Raising a lower bound one three-body moment at a time: 5 electrons in 4 orbitals of Ni(CO)₄⁺

Ni(CO)₄⁺, square planar at the metal. It lies in the xy plane. Bond lengths in Å: C6–O7 1.15. We keep 5 electrons in 4 localized ROHF/6-31G orbitals of the doublet, and freeze the other 78. Filled in the mean field: 1 = πz(C6–O7), 2 = pz(C2) + pz(C4) + pz(C6) + pz(C8). Half filled: 3 = dz²(Ni). Empty: 4 = πz*(C6–O7).

Let a_p and b_p remove an up and a down electron from orbital p, and E_pq = a_p†a_q + b_p†b_q. Then H = Σ h_pq E_pq + ½ Σ (pq|rs) (E_pq E_rs − δ_qr E_ps) is defined by these rounded integrals, with h_pq = h_qp and (pq|rs) = (qp|rs) = (rs|pq). Any others are set to zero. That can drop small repulsion integrals, apart from their mean field, which we add to h. With that and the rounding, this H is only a model of the active space. Energies are in millihartree.
h11 = −2048, h22 = −1590, h33 = −2136, h44 = −1533, h12 = −143, h14 = 57, h24 = −125
(11|11) = 631, (11|22) = 203, (11|33) = 201, (11|44) = 418, (22|22) = 273, (22|33) = 321, (22|44) = 251, (33|33) = 1020, (33|44) = 263, (44|44) = 403
(12|12) = 18, (14|14) = 110, (23|23) = 8, (24|24) = 45
(11|12) = 58, (11|14) = −139, (11|24) = 62, (22|12) = −3, (22|14) = 34, (33|12) = −13, (33|14) = 40, (44|12) = 47, (44|14) = −2, (44|24) = 66
(12|24) = 26, (13|23) = −2, (14|24) = 15

E₀ is the lowest energy of this finite-basis H for N↑ = 3 up and N↓ = 2 down electrons. Write u_p = a_p†a_p and d_p = b_p†b_p for the occupations. ⟨H⟩ is linear in the moments, the expectation values of normal-ordered products, which make up the reduced density matrices (RDMs). As H is real, we can take the state to be real, so that a product and its adjoint have the same moment. Minimizing ⟨H⟩ over all values of the moments that meet a chosen set of necessary conditions is a semidefinite program, and gives a lower bound (the variational 2-RDM method, or bootstrap).

The N-representability conditions that we impose are:
- Sum rules: ⟨(N↑ − 3)X⟩ = ⟨(N↓ − 2)X⟩ = 0, where X is 1, a_p†a_q or b_p†b_q.
- Products of occupations have the moments of some probability distribution over determinants. Any other moment has the box bounds ±0.5.
- The square O†O has ⟨O†O⟩ ≥ 0 for every real combination O of the operators in a chosen basis, so that their moment matrix ⟨A†B⟩ is positive semidefinite. It has a block for each way of changing N↑ and N↓: a†a (with b†b and 1), a†b, b†a, aa, ba, bb, a†a†, a†b†, b†b†, a, b, a† and b†. Complete blocks give the P (pair), Q (hole pair) and G (particle–hole) conditions.

This H is small enough to diagonalize, so we do that first. To make a trial state, we take the main kets of the exact lowest state, and optimize and round their amplitudes. This trial state, which we don't normalize, gives an upper bound. In its kets, pq creates the singlet pair a_p†b_q† + a_q†b_p†, pp creates a_p†b_p†, and a lone p creates a_p†.
ψ = 200|11 22 3⟩ − 21|22 44 3⟩ − 10|11 44 3⟩ + 5|14 22 3⟩ + 2|12 44 3⟩
Its energy is U ≈ −6710.162, and its correlation energy, counted from its first ket, is 14.2. The orbitals hold 1.98, 1.99, 1.00 and 0.03 electrons. By the gap we mean U minus the lower bound, and by a gain or loss a rise or fall of the lower bound.

Let T be a product that moves one or two electrons, and let Π project on a pattern of occupations of some spin orbitals that T leaves alone, its spectators. The Cauchy–Schwarz inequality gives |⟨ΠT⟩| ≤ √(⟨ΠT†T⟩⟨ΠTT†⟩), which is the condition from a 2×2 moment matrix. For T = a1†a2, say, T†T = u2(1 − u1) and TT† = u1(1 − u2). So the right side has the probabilities of the determinants that ΠT acts on and leads to, and our distribution gives both. With one spectator for a T that moves two electrons, or two for a T that moves one, the left sides for all the patterns share a single new three-body moment z: the average of T times the spectators' occupations. Each confines z to an interval, and if the intervals don't meet, the minimizer is ruled out.

We start with these operators in the basis:
Complete blocks: a†a, a†b, b†a
The bound is then −6714.22.

At each step we add one three-body moment with its inequalities. A candidate's conflict is the highest lower end of its intervals minus the lowest upper end, which is never positive in a true state. We work it out for every new moment whose patterns can all occur. Where it is positive, we shortlist the moments with the largest conflicts, the best by a cheap score that uses ψ, and a few at random. We try each candidate by solving again, and keep the best. Those that we show or work through are picked afterwards: the winner, and a random sample of the others. Choices are made before rounding, and ties or very near ties are broken arbitrarily. Gains, losses and computed bounds follow from the rounded gaps, so a very small gain or loss shows as zero. Moments, matrix entries, weights and other diagnostics are each rounded from unrounded values, so they can disagree in the last digits, or show as zero when small. Numbers are computed in floating point unless they are called proved. Proved bounds are rounded outwards, and the windows between them come from the printed numbers, as do percentages. By the minimizer we mean the optimal moments, taken near their analytic centre if they aren't unique.

Step 1. The gap is 4.06. We try 14 candidates, and show 8.
The minimizer's likeliest determinants have these probabilities (and in ψ): u1u2u3d1d2 0.97 (0.99), u2u3u4d1d4 0.012 (0.0001), u1u3u4d2d4 0.011 (0.0001), u2u3u4d2d4 0.0020 (0.011), u2u3u4d1d2 0.0007 (0.0006), u1u2u3d2d4 0.0006 (0.0006), u1u3u4d1d2 0.0005 (0.0000).
(a) Take T = b2†b4 and z = ⟨u2d1T⟩. The minimizer has ⟨T⟩ = 0.0140 (0.000 in ψ; coefficient −250 in ⟨H⟩, counting every term with this moment), ⟨u2T⟩ = 0.0163 (0.000 in ψ; coefficient 0 in ⟨H⟩) and ⟨d1T⟩ = 0.0139 (0.000 in ψ; coefficient 124 in ⟨H⟩).
For u2 = 1 and d1 = 1, |z| ≤ √(0.01189 × 0.9726) = 0.1075.
For u2 = 1 and d1 = 0, |⟨u2T⟩ − z| ≤ √(0.00029 × 0.00035) = 0.0003, so 0.0160 ≤ z ≤ 0.0166.
For u2 = 0 and d1 = 1, |⟨d1T⟩ − z| ≤ √(0 × 0.00049) = 0.0000, so 0.0139 ≤ z ≤ 0.0139.
For u2 = 0 and d1 = 0, |⟨T⟩ − ⟨u2T⟩ − ⟨d1T⟩ + z| ≤ √(0.00043 × 0) = 0.0000, so 0.0162 ≤ z ≤ 0.0162.
The conflict is 0.0023, and adding z gains 0.09.
(b) Take T = b2†b4 and z = ⟨u2d3T⟩. The minimizer has ⟨T⟩ = 0.0140 (0.000 in ψ; coefficient −250 in ⟨H⟩), ⟨u2T⟩ = 0.0163 (0.000 in ψ; coefficient 0 in ⟨H⟩) and ⟨d3T⟩ = 0.0001 (0.00000 in ψ; coefficient 0 in ⟨H⟩).
For u2 = 1 and d3 = 1, |z| ≤ √(0.00029 × 0.00035) = 0.0003.
For u2 = 1 and d3 = 0, |⟨u2T⟩ − z| ≤ √(0.01189 × 0.9726) = 0.1075, so −0.0912 ≤ z ≤ 0.1238.
For u2 = 0 and d3 = 1, |⟨d3T⟩ − z| ≤ √(0.00043 × 0) = 0.0000, so 0.0001 ≤ z ≤ 0.0001.
For u2 = 0 and d3 = 0, |⟨T⟩ − ⟨u2T⟩ − ⟨d3T⟩ + z| ≤ √(0 × 0.00049) = 0.0000, so 0.0024 ≤ z ≤ 0.0024.
The conflict is 0.0023, and adding z gains 0.09.
Other candidates:
T | spectators | conflict | gain
a2†a4 | d1, d4 | 0.0021 | 0.10
a2†a4 | d2, d3 | 0.0021 | 0.10
a1†b1†b2a4 | d3 | 0.0014 | 0.01
a1†b1†b4a4 | d2 | 0.072 | 2.93
b2†b4 | u1, d1 | 0.014 | 0.00
b2†b4 | u1, d3 | 0.014 | 0.00
We keep T = a1†b1†b4a4 with spectator d2.

Step 2. The gap is 1.133. We try 13 candidates, and show 9.
(a) Take T = a2†a4 and z = ⟨d3d4T⟩. The minimizer has ⟨T⟩ = 0.00667 (0.000 in ψ; coefficient −250 in ⟨H⟩), ⟨d3T⟩ = −0.00025 (0.00000 in ψ; coefficient 0 in ⟨H⟩) and ⟨d4T⟩ = −0.00049 (−0.00025 in ψ; coefficient 132 in ⟨H⟩).
For d3 = 1 and d4 = 1, |z| ≤ √(0.00062 × 0.000000000052) = 0.00000.
For d3 = 1 and d4 = 0, |⟨d3T⟩ − z| ≤ √(0 × 0.00010) = 0.00000, so −0.00025 ≤ z ≤ −0.00025.
For d3 = 0 and d4 = 1, |⟨d4T⟩ − z| ≤ √(0.00397 × 0.000962) = 0.00195, so −0.00244 ≤ z ≤ 0.00146.
For d3 = 0 and d4 = 0, |⟨T⟩ − ⟨d3T⟩ − ⟨d4T⟩ + z| ≤ √(0.0005996 × 0.9791) = 0.02423, so −0.03164 ≤ z ≤ 0.01682.
The conflict is 0.00025, and adding z gains 0.001.
(b) Take T = a2†b2†b4a4 and z = ⟨d1T⟩. The minimizer has ⟨T⟩ = −0.0647 (−0.049 in ψ; coefficient 90 in ⟨H⟩).
For d1 = 1, |z| ≤ √(0.002489 × 0.979) = 0.0494.
For d1 = 0, |⟨T⟩ − z| ≤ √(0.00062 × 0) = 0.0000, so −0.0647 ≤ z ≤ −0.0647.
The conflict is 0.0153, and adding z gains 0.396.
Other candidates:
T | spectators | conflict | gain
a1†a2 | d1, d2 | 0.0013 | 0.069
a1†a2 | d3, d4 | 0.0013 | 0.068
a1†a4 | d1, d2 | 0.0053 | 0.393
b1†b2 | u4, d3 | 0.0016 | 0.100
b1†b2 | u4, d4 | 0.0016 | 0.100
b1†b4 | u4, d2 | 0.029 | 0.123
a2†b2†b4a4 | d3 | 0.015 | 0.396
We keep T = a2†b2†b4a4 with spectator d1.

Step 3. The gap is 0.737. We try 13 candidates, and show 8.
(a) Take T = a1†a4 and z = ⟨d1d2T⟩. The minimizer has ⟨T⟩ = 0.0201 (0.0220 in ψ; coefficient 114 in ⟨H⟩), ⟨d1T⟩ = 0.0239 (0.0246 in ψ; coefficient −278 in ⟨H⟩) and ⟨d2T⟩ = 0.0189 (0.0220 in ψ; coefficient 68 in ⟨H⟩).
For d1 = 1 and d2 = 1, |z| ≤ √(0.000332 × 0.981) = 0.0180.
For d1 = 1 and d2 = 0, |⟨d1T⟩ − z| ≤ √(0.0012 × 0.0000082) = 0.0001, so 0.0238 ≤ z ≤ 0.0240.
For d1 = 0 and d2 = 1, |⟨d2T⟩ − z| ≤ √(0.0117 × 0.00030) = 0.0019, so 0.0170 ≤ z ≤ 0.0208.
For d1 = 0 and d2 = 0, |⟨T⟩ − ⟨d1T⟩ − ⟨d2T⟩ + z| ≤ √(0 × 0.00033) = 0.0000, so 0.0227 ≤ z ≤ 0.0227.
The conflict is 0.0058, and adding z gains 0.132.
(b) Take T = b1†b4 and z = ⟨u4d2T⟩. The minimizer has ⟨T⟩ = 0.0205 (0.0220 in ψ; coefficient 114 in ⟨H⟩), ⟨u4T⟩ = −0.0023 (−0.00259 in ψ; coefficient −4 in ⟨H⟩) and ⟨d2T⟩ = 0.0201 (0.0220 in ψ; coefficient 16 in ⟨H⟩).
For u4 = 1 and d2 = 1, |z| ≤ √(0.0123 × 0.00049) = 0.0025.
For u4 = 1 and d2 = 0, |⟨u4T⟩ − z| ≤ √(0.000079 × 0.00049) = 0.0002, so −0.0025 ≤ z ≤ −0.0021.
For u4 = 0 and d2 = 1, |⟨d2T⟩ − z| ≤ √(0.000304 × 0.981) = 0.0173, so 0.0028 ≤ z ≤ 0.0374.
For u4 = 0 and d2 = 0, |⟨T⟩ − ⟨u4T⟩ − ⟨d2T⟩ + z| ≤ √(0.00033 × 0) = 0.0000, so −0.0027 ≤ z ≤ −0.0027.
The conflict is 0.0055, and adding z gains 0.007.
Other candidates:
T | spectators | conflict | gain
a1†a4 | d1, d3 | 0.0020 | 0.084
b1†b2 | u4, d3 | 0.0014 | 0.036
b1†b2 | u4, d4 | 0.0014 | 0.036
b1†b4 | u4, d3 | 0.0055 | 0.007
b2†b4 | u4, d1 | 0.0029 | 0.000
b2†b4 | u4, d3 | 0.0029 | 0.000
We keep T = a1†a4 with spectators d1 and d2.

Step 4. The gap is 0.605. We try 15 candidates, and show 8.
The minimizer's likeliest determinants have these probabilities (and in ψ): u1u2u3d1d2 0.98 (0.99), u2u3u4d2d4 0.012 (0.011), u1u3u4d1d4 0.0035 (0.0025), u1u2u3d2d4 0.0006 (0.0006), u2u3u4d1d2 0.0006 (0.0006), u1u2u3d1d3 0.0005 (0.0000), u2u3u4d1d4 0.0004 (0.0001).
(a) Take T = b1†b2 and z = ⟨u2d3T⟩. The minimizer has ⟨T⟩ = −0.00028 (−0.0015 in ψ; coefficient −286 in ⟨H⟩), ⟨u2T⟩ = 0.00131 (−0.0010 in ψ; coefficient −6 in ⟨H⟩) and ⟨d3T⟩ = 0.00060 (0.0000 in ψ; coefficient −22 in ⟨H⟩).
For u2 = 1 and d3 = 1, |z| ≤ √(0.000180 × 0.00071) = 0.00036.
For u2 = 1 and d3 = 0, |⟨u2T⟩ − z| ≤ √(0.01217 × 0.000427) = 0.00228, so −0.00097 ≤ z ≤ 0.00359.
For u2 = 0 and d3 = 1, |⟨d3T⟩ − z| ≤ √(0.00029 × 0) = 0.00000, so 0.00060 ≤ z ≤ 0.00060.
For u2 = 0 and d3 = 0, |⟨T⟩ − ⟨u2T⟩ − ⟨d3T⟩ + z| ≤ √(0.000134 × 0.00346) = 0.00068, so 0.00151 ≤ z ≤ 0.00287.
The conflict is 0.00115, and adding z gains 0.063.
(b) Take T = b2†b4 and z = ⟨u4d3T⟩. The minimizer has ⟨T⟩ = 0.0123 (0.000 in ψ; coefficient −250 in ⟨H⟩), ⟨u4T⟩ = −0.0007 (−0.0002 in ψ; coefficient 132 in ⟨H⟩) and ⟨d3T⟩ = −0.0002 (0.00000 in ψ; coefficient 0 in ⟨H⟩).
For u4 = 1 and d3 = 1, |z| ≤ √(0.000035 × 0.00047) = 0.0001.
For u4 = 1 and d3 = 0, |⟨u4T⟩ − z| ≤ √(0.0039 × 0.00088) = 0.0019, so −0.0026 ≤ z ≤ 0.0012.
For u4 = 0 and d3 = 1, |⟨d3T⟩ − z| ≤ √(0.00000014 × 0) = 0.0000, so −0.0002 ≤ z ≤ −0.0002.
For u4 = 0 and d3 = 0, |⟨T⟩ − ⟨u4T⟩ − ⟨d3T⟩ + z| ≤ √(0 × 0.98) = 0.0000, so −0.0132 ≤ z ≤ −0.0132.
The conflict is 0.0131, and adding z gains 0.011.
Other candidates:
T | spectators | conflict | gain
a1†a4 | d2, d3 | 0.00071 | 0.053
a2†a4 | d2, d4 | 0.0013 | 0.031
b1†b2 | u2, d4 | 0.0011 | 0.063
b1†b2 | u4, d3 | 0.00072 | 0.017
b1†b2 | u4, d4 | 0.00072 | 0.017
a1†b1†b2a4 | d4 | 0.0015 | 0.011
We keep T = b1†b2 with spectators u2 and d3.

Step 5. The gap is 0.542. We try 13 candidates, and show 7.
(a) Take T = a1†a4 and z = ⟨d2d3T⟩. The minimizer has ⟨T⟩ = 0.02161 (0.0220 in ψ; coefficient 114 in ⟨H⟩), ⟨d2T⟩ = 0.02116 (0.0220 in ψ; coefficient 68 in ⟨H⟩) and ⟨d3T⟩ = −0.00013 (0.00000 in ψ; coefficient 80 in ⟨H⟩).
For d2 = 1 and d3 = 1, |z| ≤ √(0 × 0.000064) = 0.00000.
For d2 = 1 and d3 = 0, |⟨d2T⟩ − z| ≤ √(0.01210 × 0.9829) = 0.10906, so −0.08790 ≤ z ≤ 0.13022.
For d2 = 0 and d3 = 1, |⟨d3T⟩ − z| ≤ √(0.000048 × 0.00031) = 0.00012, so −0.00025 ≤ z ≤ −0.00001.
For d2 = 0 and d3 = 0, |⟨T⟩ − ⟨d2T⟩ − ⟨d3T⟩ + z| ≤ √(0.00041 × 0.000134) = 0.00023, so −0.00081 ≤ z ≤ −0.00035.
The conflict is 0.00035, and adding z gains 0.018.
(b) Take T = a2†a4 and z = ⟨d1d4T⟩. The minimizer has ⟨T⟩ = 0.00502 (0.000 in ψ; coefficient −250 in ⟨H⟩), ⟨d1T⟩ = 0.00476 (0.000 in ψ; coefficient 124 in ⟨H⟩) and ⟨d4T⟩ = −0.00082 (−0.0002 in ψ; coefficient 132 in ⟨H⟩).
For d1 = 1 and d4 = 1, |z| ≤ √(0.00335 × 0.000134) = 0.00067.
For d1 = 1 and d4 = 0, |⟨d1T⟩ − z| ≤ √(0.0001214 × 0.9826) = 0.01092, so −0.00616 ≤ z ≤ 0.01568.
For d1 = 0 and d4 = 1, |⟨d4T⟩ − z| ≤ √(0.000333 × 0.00052) = 0.00042, so −0.00124 ≤ z ≤ −0.00040.
For d1 = 0 and d4 = 0, |⟨T⟩ − ⟨d1T⟩ − ⟨d4T⟩ + z| ≤ √(0.000067 × 0.000064) = 0.00007, so −0.00115 ≤ z ≤ −0.00101.
The conflict is 0.00034, and adding z gains 0.003.
Other candidates:
T | spectators | conflict | gain
b1†b4 | u1, d2 | 0.00042 | 0.027
b1†b4 | u1, d3 | 0.00042 | 0.027
b2†b4 | u4, d1 | 0.00071 | 0.000
b2†b4 | u4, d3 | 0.00071 | 0.000
a1†b3†b2a3 | d4 | 0.00040 | 0.000
We keep T = b1†b4 with spectators u1 and d2.

Step 6. The gap is 0.515. We try 12 candidates, and show 7.
(a) Take T = a1†a2 and z = ⟨d2d3T⟩. The minimizer has ⟨T⟩ = −0.00028 (−0.0015 in ψ; coefficient −286 in ⟨H⟩), ⟨d2T⟩ = 0.00085 (−0.0010 in ψ; coefficient −6 in ⟨H⟩) and ⟨d3T⟩ = 0.00000 (0.000000 in ψ; coefficient −26 in ⟨H⟩).
For d2 = 1 and d3 = 1, |z| ≤ √(0 × 0.000058) = 0.00000.
For d2 = 1 and d3 = 0, |⟨d2T⟩ − z| ≤ √(0.01217 × 0.000364) = 0.00210, so −0.00125 ≤ z ≤ 0.00295.
For d2 = 0 and d3 = 1, |⟨d3T⟩ − z| ≤ √(0.000052 × 0.0000018) = 0.00001, so −0.00001 ≤ z ≤ 0.00001.
For d2 = 0 and d3 = 0, |⟨T⟩ − ⟨d2T⟩ − ⟨d3T⟩ + z| ≤ √(0.000192 × 0.00334) = 0.00080, so 0.00033 ≤ z ≤ 0.00193.
The conflict is 0.00033, and adding z gains 0.006.
(b) Take T = a1†a4 and z = ⟨d1d4T⟩. The minimizer has ⟨T⟩ = 0.02024 (0.0220 in ψ; coefficient 114 in ⟨H⟩), ⟨d1T⟩ = 0.02285 (0.0246 in ψ; coefficient −278 in ⟨H⟩) and ⟨d4T⟩ = −0.00216 (−0.0026 in ψ; coefficient −4 in ⟨H⟩).
For d1 = 1 and d4 = 1, |z| ≤ √(0.00019 × 0.00019) = 0.00019.
For d1 = 1 and d4 = 0, |⟨d1T⟩ − z| ≤ √(0.0006625 × 0.9828) = 0.02552, so −0.00267 ≤ z ≤ 0.04837.
For d1 = 0 and d4 = 1, |⟨d4T⟩ − z| ≤ √(0.01156 × 0.000502) = 0.00241, so −0.00457 ≤ z ≤ 0.00025.
For d1 = 0 and d4 = 0, |⟨T⟩ − ⟨d1T⟩ − ⟨d4T⟩ + z| ≤ √(0 × 0.000090) = 0.00000, so 0.00045 ≤ z ≤ 0.00045.
The conflict is 0.00026, and adding z gains 0.017.
Other candidates:
T | spectators | conflict | gain
a1†a2 | d1, d4 | 0.00033 | 0.006
a1†a2 | d2, d4 | 0.00033 | 0.006
a1†a4 | d2, d3 | 0.00026 | 0.016
b1†b4 | u2, d3 | 0.00027 | 0.014
a1†b3†b2a3 | d4 | 0.00027 | 0.001
We keep T = a1†a4 with spectators d1 and d4.

Step 7. The gap is 0.498. We try 10 candidates, and show 8.
The minimizer's likeliest determinants have these probabilities (and in ψ): u1u2u3d1d2 0.98 (0.99), u2u3u4d2d4 0.012 (0.011), u1u3u4d1d4 0.0033 (0.0025), u2u3u4d1d2 0.0006 (0.0006), u1u2u3d2d4 0.0005 (0.0006), u1u2u3d1d4 0.0003 (0.0000), u1u3u4d2d4 0.0002 (0.0001).
(a) Take T = b1†b4 and z = ⟨u2d2T⟩. The minimizer has ⟨T⟩ = 0.01839 (0.022 in ψ; coefficient 114 in ⟨H⟩), ⟨u2T⟩ = 0.01799 (0.022 in ψ; coefficient 68 in ⟨H⟩) and ⟨d2T⟩ = 0.01835 (0.022 in ψ; coefficient 16 in ⟨H⟩).
For u2 = 1 and d2 = 1, |z| ≤ √(0.01210 × 0.9835) = 0.10909.
For u2 = 1 and d2 = 0, |⟨u2T⟩ − z| ≤ √(0.0000089 × 0.00016) = 0.00004, so 0.01795 ≤ z ≤ 0.01803.
For u2 = 0 and d2 = 1, |⟨d2T⟩ − z| ≤ √(0.00024 × 0.000078) = 0.00014, so 0.01821 ≤ z ≤ 0.01849.
For u2 = 0 and d2 = 0, |⟨T⟩ − ⟨u2T⟩ − ⟨d2T⟩ + z| ≤ √(0.00000031 × 0.00000048) = 0.00000, so 0.01795 ≤ z ≤ 0.01795.
The conflict is 0.00026, and adding z gains 0.017.
(b) Take T = a1†b3†b2a3 and z = ⟨d4T⟩. The minimizer has ⟨T⟩ = 0.00079 (0.0000 in ψ; coefficient −4 in ⟨H⟩).
For d4 = 1, |z| ≤ √(0.0116 × 0.0000015) = 0.00013.
For d4 = 0, |⟨T⟩ − z| ≤ √(0.00061 × 0.000139) = 0.00029, so 0.00050 ≤ z ≤ 0.00108.
The conflict is 0.00037, and adding z gains 0.000.
Other candidates:
T | spectators | conflict | gain
a1†a2 | d1, d2 | 0.00031 | 0.007
a1†a2 | d1, d4 | 0.00031 | 0.007
a1†a2 | d2, d3 | 0.00031 | 0.007
a1†a2 | d2, d4 | 0.00032 | 0.007
b1†b4 | u2, d3 | 0.00026 | 0.017
a2†b3†b1a3 | d2 | 0.00030 | 0.001
We keep T = b1†b4 with spectators u2 and d2.

Step 8. The gap is 0.481. We try 8 candidates.
(a) Take T = a1†a2 and z = ⟨d1d4T⟩. The minimizer has ⟨T⟩ = −0.00029 (−0.0015 in ψ; coefficient −286 in ⟨H⟩), ⟨d1T⟩ = −0.00081 (−0.00049 in ψ; coefficient 116 in ⟨H⟩) and ⟨d4T⟩ = −0.00049 (−0.0015 in ψ; coefficient 94 in ⟨H⟩).
For d1 = 1 and d4 = 1, |z| ≤ √(0.000154 × 0.00334) = 0.00072.
For d1 = 1 and d4 = 0, |⟨d1T⟩ − z| ≤ √(0.00057 × 0.000139) = 0.00028, so −0.00109 ≤ z ≤ −0.00053.
For d1 = 0 and d4 = 1, |⟨d4T⟩ − z| ≤ √(0.01157 × 0.000190) = 0.00148, so −0.00197 ≤ z ≤ 0.00099.
For d1 = 0 and d4 = 0, |⟨T⟩ − ⟨d1T⟩ − ⟨d4T⟩ + z| ≤ √(0.0000000024 × 0.000033) = 0.00000, so −0.00101 ≤ z ≤ −0.00101.
The conflict is 0.00029, and adding z gains 0.009.
(b) Take T = a1†b3†b2a3 and z = ⟨d1T⟩. The minimizer has ⟨T⟩ = 0.00064 (0.0000 in ψ; coefficient −4 in ⟨H⟩).
For d1 = 1, |z| ≤ √(0.00057 × 0.000099) = 0.00024.
For d1 = 0, |⟨T⟩ − z| ≤ √(0.0116 × 0.0000025) = 0.00017, so 0.00047 ≤ z ≤ 0.00081.
The conflict is 0.00023, and adding z gains 0.001.
Other candidates:
T | spectators | conflict | gain
a1†a2 | d1, d2 | 0.00029 | 0.008
a1†a2 | d2, d3 | 0.00029 | 0.009
a1†a2 | d2, d4 | 0.00029 | 0.008
a1†b3†b2a3 | d4 | 0.00023 | 0.001
a2†b3†b1a3 | d2 | 0.00021 | 0.001
a2†b3†b1a3 | d4 | 0.00021 | 0.001
We keep T = a1†a2 with spectators d1 and d4.

With 8 three-body moments, the bound is −6710.634 and the gap is 0.472. We stop here, because our limited search finds no candidate that gains much, though a wider one might. This is what each of the earlier moments is now worth:
T | spectators | gain when added | loss if removed now
a1†b1†b4a4 | d2 | 2.93 | 0.378
a2†b2†b4a4 | d1 | 0.396 | 0.127
a1†a4 | d1, d2 | 0.132 | 0.003
b1†b2 | u2, d3 | 0.063 | 0.023
b1†b4 | u1, d2 | 0.027 | 0.021
a1†a4 | d1, d4 | 0.017 | 0.015
b1†b4 | u2, d2 | 0.017 | 0.019
Adding all the 232 other such moments whose patterns can all occur would leave a gap of 0.468.
For comparison, complete P, Q and G conditions with our distribution over determinants but none of these inequalities would leave a gap of 0.027. Adding the T1 and T2 conditions as well, ⟨O†O + OO†⟩ ≥ 0 for every cubic O, would leave 0.027.

The sum-of-squares certificate for the conditions that we chose, rounded to rational numbers and verified in exact arithmetic, proves E₀ ≥ −6710.635.

With the trial state, we have proved −6710.635 ≤ E₀ ≤ −6710.161, a window of 0.474, or 3.3% of ψ's correlation energy. Our earlier diagonalization gave E₀ ≈ −6710.189, so the lower bound is off by 0.446 and the upper by 0.028.